The transverse-field Ising model on a tube of 3 stacked squares, at Γ = 1.5

With Pauli matrices on 12 sites, H = C − Γ Σ Xᵢ and C = Σ J ZᵢZⱼ over 20 bonds:
J = 1 on 1–2, 1–4, 1–5, 2–3, 2–6, 3–4, 3–7, 4–8, 5–6, 5–8, 5–9, 6–7, 6–10, 7–8, 7–11, 8–12, 9–10, 9–12, 10–11, 11–12
Bound the lowest energy E₀.

Bounds are rounded outwards (lower ones down, upper ones up), and the values g(b) are rounded down before they are summed. Errors come from the printed bounds.

C is least, −20, in 2 configurations, such as {1,3,6,8,9,11} down. So −20 − 12×1.5 = −38 ≤ E₀ ≤ −20. Give each site half of its bonds' energy, of size at most ½Σ|J|. Xᵢ anticommutes with that, so E₀ ≥ −8×√(1.5² + 1.5²) − 4×√(1.5² + 2²) ≥ −26.971.

No off-diagonal element is positive, so E₀ ≥ min Hψ/ψ over configurations, for any ψ > 0 (Barta). Take ψ = r^(C/2) with r = 0.752. If flipping site i raises C by 2bᵢ, then Hψ/ψ = Σ g(bᵢ) with g(b) = −b/2 − 1.5×0.752ᵇ, which is at least −2.48 at b = 4, −2.138 at 3, −1.849 at 2, −1.628 at 1, −1.5 at 0, −1.495 at −1, −1.653 at −2, −2.028 at −3, −2.691 at −4. The worst configuration at each value of C:
C | configurations | down spins of the worst | Hψ/ψ
−20 | 2 | {1,3,6,8,9,11} | 4g(4) + 8g(3) ≥ −27.024
−14 | 16 | {1,3,6,8,9} | 3g(4) + 5g(3) + g(2) + 2g(1) + g(−3) ≥ −25.263
−12 | 28 | {1,3,6,9,11} | g(4) + 6g(3) + 2g(2) + 2g(1) + g(−4) ≥ −24.953
−10 | 32 | {1,3,6,7,8,9} | g(4) + 4g(3) + 2g(2) + 3g(1) + g(−1) + g(−2) ≥ −22.762
−8 | 132 | {2,4,5,7} | 2g(4) + 4g(3) + 2g(2) + 2g(−1) + 2g(−3) ≥ −24.256
−6 | 320 | {1,3,6,9} | g(4) + 4g(3) + g(2) + 2g(1) + g(0) + g(−1) + g(−3) + g(−4) ≥ −23.851
−4 | 450 | {1,3,9,11} | 4g(3) + 4g(1) + 2g(0) + 2g(−4) ≥ −23.446
−2 | 656 | {2,5,7} | 2g(4) + g(3) + g(2) + 2g(1) + g(0) + 2g(−1) + 3g(−3) ≥ −22.777
0 | 824 | {2,4,5} | g(4) + 3g(3) + g(1) + 2g(0) + g(−1) + 3g(−3) + g(−4) ≥ −23.792
2 | 656 | {1,3,9} | 3g(3) + 2g(1) + g(0) + 2g(−1) + g(−2) + g(−3) + 2g(−4) ≥ −23.223
4 | 450 | {5,7} | 2g(4) + 2g(0) + 4g(−1) + 4g(−3) ≥ −22.052
6 | 320 | {2,5} | g(4) + g(3) + g(1) + g(0) + 2g(−1) + g(−2) + 4g(−3) + g(−4) ≥ −23.192
8 | 132 | {1,3} | 2g(3) + 2g(1) + 2g(−2) + 4g(−3) + 2g(−4) ≥ −24.332
10 | 32 | {1,2,3} | 3g(1) + g(−1) + 3g(−2) + 4g(−3) + g(−4) ≥ −22.141
12 | 28 | {5} | g(4) + 2g(−1) + 2g(−2) + 6g(−3) + g(−4) ≥ −23.635
14 | 16 | {1} | g(3) + 2g(−1) + g(−2) + 5g(−3) + 3g(−4) ≥ −24.994
20 | 2 | {} | 8g(−3) + 4g(−4) ≥ −26.988
So Barta's bound is E₀ ≥ −27.024.

The eigenvector certifies −24.22317 ≤ E₀ ≤ −24.22316. It has mean X ≈ 0.48, and weight ≈ 0.48 on the 2 minima of C. Optimized Barta and Rayleigh bounds, with sizes counted after symmetry, and errors from that upper end relative to the 4.22316 that it gains below −20:
  log ψ ∝ C (1 parameter): −27.017 (66%) and −23.576 (15%)
  a weight per bond (3 parameters): −26.908 (64%) and −23.598 (15%)
  + ZᵢZⱼ at distance 2 (7 parameters): −24.876 (15%) and −24.038 (4.4%)
  + all ZᵢZⱼ (10 parameters): −24.709 (12%) and −24.104 (2.8%)
  + any function of each bᵢ (13 parameters): −24.412 (4.5%) and −24.182 (0.97%)
Minimizing ⟨H⟩ subject only to ⟨O†O⟩ ≥ 0 needs no enumeration. It gives −24.706 (11%; 32 moments) with O spanned by 1 and single Paulis, −24.706 (11%; 62 moments) with bond ZZ too and −24.292 (1.6%; 354 moments, 0.4 s) with all bond strings.

The two simple lower bounds at other fields, each retuned:
Γ | anticommutation ≥ | r | Barta ≥ | E₀ ≤
0.25 | −20.23 | 0.47 | −20.26 | −20.11
1 | −23.37 | 0.6833 | −23.43 | −21.85
3 | −41.26 | 0.8533 | −41.28 | −37.91
10 | −121.69 | 0.9515 | −121.71 | −120.50